A two-dimensional donor in a disc with a magnetic field and a Neumann wall: local-energy bounds

In effective atomic units, H = ½(−i∇ + A)² − 1/r acts in the 2D continuum region r < 4, with ∂ψ/∂r = 0 at r = 4. The vector potential A_φ = 0.25r describes a uniform field B = 0.5. States go as e^(imφ). Bound E, the lowest level with m = −3, from both sides. Levels are counted within that sector.

Bounds are rounded outwards (lower ones down, upper ones up). Gaps come from the printed numbers.

Here ½(m/r + A_φ)² = 4.5/r² − 0.75 + 0.03125r².

Put r = 4x and write the radial function as r³ f(x). On 0 < x < 1,
  Hf = [−x f″ − 7f′ − (8 + 24x − 16x³)f]/(32x).
The boundary condition is f′(1) = −3f(1). If f > 0 inside, E lies between the extremes of the local energy e = Hf/f (Barta). For e to stay finite, f needs f′(0) = −(8/7)f(0) (the cusp).

For f = a₀ + a₁x + a₂x² that means 8a₀ + 7a₁ = 0 and 3a₀ + 4a₁ + 5a₂ = 0, so f = 35 − 40x + 11x². Then e = (−87 + 109x + 37x² − 80x³ + 22x⁴)/(140 − 160x + 44x²), which is least at x = 0 and greatest at x = 1, so −87/140 ≤ E ≤ 1/24.

Degree 3 allows:
  f = 21 − 24x − 3x² + 8x³,
  f′ = −24 − 6x + 24x²,
  f″ = −6 + 48x,
  32x·Hf = −264x + 384x² + 344x³ − 576x⁴ − 48x⁵ + 128x⁶,
  e = (−33 + 48x + 43x² − 72x³ − 6x⁴ + 16x⁵)/(84 − 96x − 12x² + 32x³).
Expand both polynomials in x^j(1 − x)^(5 − j):
j | numerator | denominator | ratio
0 | −33 | 84 | −0.393
1 | −117 | 324 | −0.361
2 | −95 | 444 | −0.214
3 | 15 | 260 | 0.058
4 | 6 | 64 | 0.094
5 | −4 | 8 | −0.500
The denominators are positive, so f has no other zero and e is a weighted mean of the ratios. Rows 5 and 4 prove −0.500 ≤ E ≤ 0.094. Subdivision sharpens that to −0.500 ≤ E ≤ −0.067, with e least at x = 1.

Degree 4 does better:
  f = 21 − 24x − 13x² + 28x³ − 10x⁴,
  f′ = −24 − 26x + 84x² − 40x³,
  f″ = −26 + 168x − 120x²,
  32x·Hf = −104x − 76x² + 824x³ − 976x⁴ + 32x⁵ + 448x⁶ − 160x⁷,
  e = (−26 − 19x + 206x² − 244x³ + 8x⁴ + 112x⁵ − 40x⁶)/(168 − 192x − 104x² + 224x³ − 80x⁴).
Expand both polynomials in x^j(1 − x)^(6 − j):
j | numerator | denominator | ratio
0 | −26 | 168 | −0.155
1 | −175 | 816 | −0.214
2 | −279 | 1456 | −0.192
3 | −130 | 1248 | −0.104
4 | −68 | 568 | −0.120
5 | −31 | 144 | −0.215
6 | −3 | 16 | −0.188
Rows 5 and 3, rounded outwards, prove −0.216 ≤ E ≤ −0.104. Subdivision sharpens that to −0.192 ≤ E ≤ −0.148, with e least near x = 0.96.

The next level in the sector is Δ ≈ 1.19 higher. Polynomials fitted to flatten e about a numerical solution's energy, checked exactly, give:
degree | lower | upper | gap/Δ | seconds
4 | −0.187 | −0.152 | 0.029 | 0.007
6 | −0.1715 | −0.1677 | 0.0032 | 0.01
8 | −0.16967 | −0.16947 | 1.7e-4 | 0.02
10 | −0.1695771 | −0.1695709 | 5.2e-6 | 0.02
13 | −0.1695739888 | −0.1695739809 | 6.6e-9 | 0.03

At E ≈ −0.1696 the eigenfunction's series begins 1 − 1.14x − 0.589x² + 0.961x³ + 0.482x⁴, and f/21 begins 1 − 1.14x − 0.619x² + 1.33x³ − 0.476x⁴. The printed f of degree 4 has ⟨r⟩ ≈ 3.195, against 3.205 for the eigenfunction (both uncertified). Its bounds are 0.037 Δ apart, while its mean energy is only 1.1e-4 Δ above E (from unrounded values).

The sector's lowest level of H + g/r is concave in g, with slope ⟨1/r⟩. Local-energy bounds put it above −0.137082 at g = 0.1, above −0.202167 at g = −0.1 and below −0.169573 at g = 0. The two chords give 0.3249 ≤ ⟨1/r⟩ ≤ 0.3260.